Weighted clusters for the spin-1/2 XXZ model on the ruby lattice, J = (0.5, 1), Δ = −0.5

Spins 1/2 sit on the infinite ruby lattice (3.4.6.4). Its 2D cell has six sites (A1 to A6), and A4(0,1) is A4 shifted by (0,1) cells. Each cell's twelve bonds form two symmetry classes:
class 1, J₁ = 0.5: A1–A3, A1–A6, A2–A4, A2–A5, A3–A6, A4–A5 (making triangles)
class 2, J₂ = 1: A1–A2, A1–A4(0,1), A2–A3(−1,0), A3–A5(0,1), A4–A6(−1,0), A5–A6 (making hexagons)
H = Σ J (SˣᵢSˣⱼ + SʸᵢSʸⱼ + Δ SᶻᵢSᶻⱼ) counts each bond once, with Δ = −0.5 and ħ = 1. Bound the ground-state energy per site, e.

Bounds are rounded outwards (lower ones down, upper ones up), and a tiny safety margin can shift even round values. Gaps and percentages come from the printed numbers.

Let t₁, t₂ be the means of ⟨SˣSˣ + SʸSʸ⟩ over each class and z₁, z₂ those of ⟨SᶻSᶻ⟩ over each class. Then e = 0.5 t₁ + t₂ − 0.25 z₁ − 0.5 z₂. One bond splits by its total Sᶻ, with levels −0.1875, 0.3125, −0.0625 in class 1; −0.375, 0.625, −0.125 in class 2. Term by term, e ≥ −0.1875 − 0.375 = −0.5625.

Any state bounds e from above. These repeat a unit along the given cell vectors, perhaps with commuting or disjoint gates on top, so that interval arithmetic can evaluate them on the infinite lattice.
optimized unit | repeated by | e ≤
18 unentangled spins | (1,1) (1,−2) | −0.3125 + 10⁻⁶
18 spins with 36 commuting gates exp(−iθSᶻSᶻ), one a bond, in local axes | (1,1) (1,−2) | −0.3226
one 12-site and one 6-site cluster | (1,1) (1,−2) | −0.3255
one 12-site and one 6-site cluster joined by six 3-site gates | (1,1) (1,−2) | −0.3264

For Anderson's cluster bound, spread one cell's total couplings, 3 for t₁, 6 for t₂, −1.5 for z₁ and −3 for z₂, over the matching terms in a cluster, to make an operator W. Averaged over its symmetry copies, ⟨W⟩ = 6e in the ground state, so e ≥ λ/6 for its lowest eigenvalue λ. The weights can be tuned, and other terms added with weights that cancel over equivalent places, since neither changes that average. These are six of 50 clusters tried with tuned weights, each the best trade-off of bound and simplicity in its size range, except V, picked as a weaker contrast:
I, A1 with its four neighbours: A1, A3, A6, A2, A4(0,1)
II, A1 with its four neighbours and three further sites: A1, A2, A4(0,1), A3(−1,0), A6(−1,1), A5(−1,1), A3, A6
III, a class-2 bond with its six neighbours and two further sites: A1, A2, A5, A6, A3, A4, A3(−1,0), A4(0,1), A5(−1,1), A6(−1,1)
IV, A1 with its four neighbours and seven further sites: A1, A2, A4(0,1), A3(−1,0), A6(−1,1), A5(−1,1), A3, A6, A5, A5(0,1), A4, A2(0,1)
V, a class-1 triangle with its six neighbours and three further sites: A1, A3, A6, A2, A5, A2(1,0), A4(1,0), A4(0,1), A5(0,1), A4, A2(0,1), A5(1,0)
VI, A1 with its four neighbours and nine further sites: A1, A2, A4(0,1), A3(−1,0), A6(−1,1), A5(−1,1), A3, A6, A5, A5(0,1), A4, A2(0,1), A2(1,0), A4(1,0)

The table has certified lower bounds on e, with the number of free weights in brackets. The gap is from a row's best bound to the best trial state's energy, relative to that energy's magnitude, 0.3264.
cluster | sites | bonds by class | equal weights | tuned weights | added pair terms | added four-site terms | gap | seconds
I | 5 | 3+2 | −0.3591 | −0.3526 (2) | none free | none free | 8.0% | <0.1
II | 8 | 3+6 | −0.3467 | −0.3400 (6) | −0.3396 (14) | −0.3395 (74) | 4.0% | 0.9
III | 10 | 6+7 | −0.3489 | −0.3388 (12) | −0.3385 (30) | not run | 3.7% | 0.8
IV | 12 | 9+8 | −0.3483 | −0.3374 (14) | −0.3369 (46) | not run | 3.2% | 11
V | 12 | 12+6 | −0.3466 | −0.3448 (4) | −0.3447 (6) | not run | 5.6% | 2
VI | 14 | 10+10 | −0.3455 | −0.3370 (18) | −0.3358 (66) | not run | 2.9% | 56
On VI, tuned weights close 45% of the gap from −0.3455 and added pair terms 6.3%. The 10 sites of III beat the 12 of V by 0.0062.

Number the sites of IV from 1 to 12. Each row's terms share its weight evenly.
for | terms | equal weight | mean in a ground state of that W | tuned weight
t₁ | 1–7, 1–8 | 2/3 | −0.113 | 0.81
t₁ | 2–9, 3–10 | 2/3 | −0.111 | 0.66
t₁ | 2–11, 3–12 | 2/3 | −0.145 | 0.68
t₁ | 7–8 | 1/3 | −0.087 | 0.33
t₁ | 9–11, 10–12 | 2/3 | −0.083 | 0.52
t₂ | 1–2, 1–3 | 1.5 | −0.305 | 2.97
t₂ | 2–4, 3–5 | 1.5 | −0.310 | 1.86
t₂ | 4–6, 5–6 | 1.5 | −0.321 | 1.05
t₂ | 7–10, 8–9 | 1.5 | −0.433 | 0.12
z₁ | 1–7, 1–8 | −1/3 | −0.002 | −0.42
z₁ | 2–9, 3–10 | −1/3 | −0.003 | −0.34
z₁ | 2–11, 3–12 | −1/3 | −0.004 | −0.33
z₁ | 7–8 | −1/6 | 0.002 | −0.16
z₁ | 9–11, 10–12 | −1/3 | 0.012 | −0.25
z₂ | 1–2, 1–3 | −0.75 | −0.064 | −1.47
z₂ | 2–4, 3–5 | −0.75 | −0.068 | −0.87
z₂ | 4–6, 5–6 | −0.75 | −0.078 | −0.57
z₂ | 7–10, 8–9 | −0.75 | −0.185 | −0.09
Equal weights let t₂ be −0.433 on 7–10 but −0.305 on the equivalent 1–2. Tuning gives these two terms the weights 0.060 and 1.5, and both means become −0.312 in a mixture of the tuned W's lowest states. For total Sᶻ = 0, 1, 2, 3, 4, W's lowest levels are −2.0239, −2.0246, −2.0019, −1.9884, −1.8765, and no other sector goes below the least of them. With these rounded weights, interval Cholesky factorization proves W ≥ −2.0247, so e ≥ −0.3375. The table's −0.3374 comes from a separate certificate, with the weights tuned to seven decimals.

The best lower bound is the table's entry for VI with added pair terms, whose certificate isn't printed. So −0.3358 ≤ e ≤ −0.3264, which is 0.0139 to 0.0233 below the unentangled state's −0.3125. Diagonalizing 12 sites with periods (1,0) (1,−2) gives an uncertified −0.3165, which the upper bound rules out for the infinite lattice.
uncertified mean | optimum of cluster VI | best trial state | difference × coefficient in e
t₁ | −0.1195 | −0.1147 | 0.0024
t₂ | −0.3101 | −0.2938 | 0.0163
z₁ | −0.0037 | −0.0004 | −0.0008
z₂ | −0.0663 | −0.0492 | −0.0086
The last column adds up to 0.0093, which differs from cluster VI's gap of 0.0094 owing to rounding.

Retuning cluster IV, without added terms, at other values of Δ gives these bounds, beside its uncertified means:
Δ | e ≥ | t₁ | t₂ | z₁ | z₂
−1.1 | −0.4126 | 0.00 | 0.00 | 0.25 | 0.25
−0.9 | −0.3376 | 0.00 | 0.00 | 0.25 | 0.25
−0.7 | −0.3247 | −0.12 | −0.30 | 0.004 | −0.06
−0.3 | −0.3531 | −0.12 | −0.32 | −0.01 | −0.08
−0.1 | −0.3714 | −0.12 | −0.32 | −0.02 | −0.09
0.3 | −0.4154 | −0.12 | −0.32 | −0.03 | −0.11
Used as a trial state at another Δ, the original ground state has energy e + (0.5 z₁ + z₂)(Δ + 0.5), which can't be below that row's bound. Since e ≤ −0.3264, Δ = 0.3 gives 0.5 z₁ + z₂ ≥ (−0.4154 + 0.3264)/0.8 ≥ −0.112 and Δ = −0.7 gives 0.5 z₁ + z₂ ≤ (−0.3247 + 0.3264)/(−0.2) ≤ −0.008.